Freezing one spin at a time: a lower bound for a C₁₄H₁₂ dication with two hexagons in the Hubbard model

The neutral parent is C₁₄H₁₂, with the SMILES C=CC1=CC2=CC(=C)C(=C)C=C2C=C1. Its 14 carbons, numbered in that order, have one π orbital each, and the 15 bonds are 1–2–…–8, 9–10, 11–12–13–14, 3–14, 5–12, 7–9 and 9–11. The Hamiltonian is H = −t Σ hᵢⱼ + U Σ nᵢ↑nᵢ↓, where hᵢⱼ = Σσ (c†ᵢσ cⱼσ + h.c.) hops along a bond. Here t = 1 and U = 1, so energies are in units of t.

We bound E₀, the lowest energy of this finite lattice model with 12 π electrons, from below using only 14×14 matrices.

Bounds are rounded outwards (lower ones down, upper ones up), unless marked “about”. Gaps and percentages come from the printed numbers.

The Hückel levels are ±2.395, ±1.965, ±1.491, ±1.346, ±0.921, ±0.703 and ±0.164, so 12 free electrons close a shell below a gap of 0.539. Minimizing the one-body part and the interaction separately gives about −17.64. From above, the best determinant found gives −15.0031 and a matrix-product state of bond dimension 200 gives E₀ ≤ −15.2307, a correlation energy of 0.2276.

Every multiplet has a state with six electrons of each spin. Write H = H↑ + H↓, where H↑ has the up spins' one-body terms and half of the interaction. The down electrons don't move in H↑ (a Falicov–Kimball model), so its minimum is found by freezing them on six atoms, raising those by 0.5, and filling the lowest six levels. H↓ has the same minimum. There are 3,003 patterns, and all were bounded in interval arithmetic in 0.3 s. These are the lowest eight and the highest two. A bond is cut if just one of its ends holds a frozen electron.

frozen on | equivalent patterns | bonds cut | moving electrons there | energy ≥
{1, 6, 8, 10, 11, 13} | 1 | 9 | 1.72 | −7.8504
{1, 4, 6, 8, 10, 11} | 1 | 9 | 1.74 | −7.8470
{4, 6, 8, 10, 11, 14} | 1 | 10 | 1.75 | −7.8450
{1, 3, 6, 8, 10, 11} | 1 | 10 | 1.74 | −7.8439
{4, 6, 8, 10, 11, 13} | 1 | 10 | 1.78 | −7.8402
{1, 6, 8, 10, 11, 14} | 1 | 9 | 1.76 | −7.8388
{2, 4, 6, 8, 10, 11} | 1 | 10 | 1.75 | −7.8370
{3, 6, 8, 10, 11, 13} | 1 | 11 | 1.78 | −7.8362
{1, 2, 5, 12, 13, 14} | 1 | 5 | 2.56 | −7.4623
{1, 2, 5, 7, 9, 12} | 1 | 9 | 2.52 | −7.4561

With {1, 6, 8, 10, 11, 13} frozen, the filled levels are −2.278, −1.873, −1.384, −1.123, −0.700 and −0.493, and the next is 0.227. Before rounding, the filled levels add up to the table's first energy, so E₀ ≥ 2×(−7.8504) = −15.7008. That closes 80% of the distance from −17.64 to the upper bound and leaves 207% of the correlation energy.

Nothing yet makes the frozen and the moving electrons share one density, as the two spins do at Sᶻ = 0 in any multiplet. Adding Σ wᵢ(nᵢ↑ − nᵢ↓) to H↑ and subtracting it from H↓ leaves H unchanged, and keeps the halves mirror images. A moving electron now pays wᵢ and a frozen one −wᵢ. The table gives densities per spin and atom for the pattern above, each rounded on its own, and tuned values of w, with w₁ = 0.

atom | frozen | moving | trial state | w
1 | 1 | 0.34 | 0.46 | 0
2 | 0 | 0.60 | 0.49 | 0.02
3 | 0 | 0.47 | 0.46 | 0.01
4 | 0 | 0.51 | 0.43 | 0
5 | 0 | 0.50 | 0.47 | 0.03
6 | 1 | 0.29 | 0.35 | −0.04
7 | 0 | 0.56 | 0.47 | 0.03
8 | 1 | 0.20 | 0.31 | −0.08
9 | 0 | 0.56 | 0.47 | 0.03
10 | 1 | 0.22 | 0.33 | −0.07
11 | 1 | 0.30 | 0.37 | −0.03
12 | 0 | 0.54 | 0.47 | 0.02
13 | 1 | 0.37 | 0.45 | 0
14 | 0 | 0.54 | 0.46 | 0.01

lowest patterns now | bonds cut | filled levels' sum ≥ | Σw over the pattern | energy ≥
{1, 3, 5, 6, 7, 11} | 10 | −7.6548 | 0 | −7.6548
{2, 4, 6, 7, 11, 14} | 11 | −7.6641 | −0.01 | −7.6541
{2, 4, 6, 9, 11, 14} | 11 | −7.6640 | −0.01 | −7.6540
{1, 3, 5, 6, 9, 11} | 10 | −7.6536 | 0 | −7.6536
{2, 4, 5, 7, 11, 14} | 12 | −7.5930 | 0.06 | −7.6530
{1, 3, 5, 7, 11, 13} | 14 | −7.6125 | 0.04 | −7.6525

So E₀ ≥ 2×(−7.6548) = −15.3096, and the gap shrinks by 83%, to 35% of the correlation energy. For other U and electron numbers N the same steps give:

U | N | a lowest pattern at w = 0 | bonds cut | E₀ ≥ | with tuned w | E₀ ≤ (determinant)
−4 | 12 | {2, 4, 6, 9, 12, 14} | 14 | −33.272 | −33.148 | −30.524
0.5 | 12 | {1, 4, 6, 8, 10, 11} | 9 | −16.616 | −16.406 | −16.317
2 | 12 | {1, 6, 8, 10, 11, 13} | 9 | −14.167 | −13.546 | −12.396
4 | 12 | {1, 6, 8, 10, 11, 13} | 9 | −12.002 | −11.264 | −8.541
8 | 12 | {1, 7, 8, 10, 11, 13} | 8 | −9.993 | −9.133 | −5.757
16 | 12 | {1, 7, 8, 10, 11, 13} | 8 | −8.554 | −7.929 | −4.538
1 | 10 | {1, 4, 6, 8, 10} | 7 | −15.204 | −14.670 | −14.335
1 | 14 | {1, 3, 5, 7, 10, 11, 13} | 15 | −15.037 | −15.037 | −14.475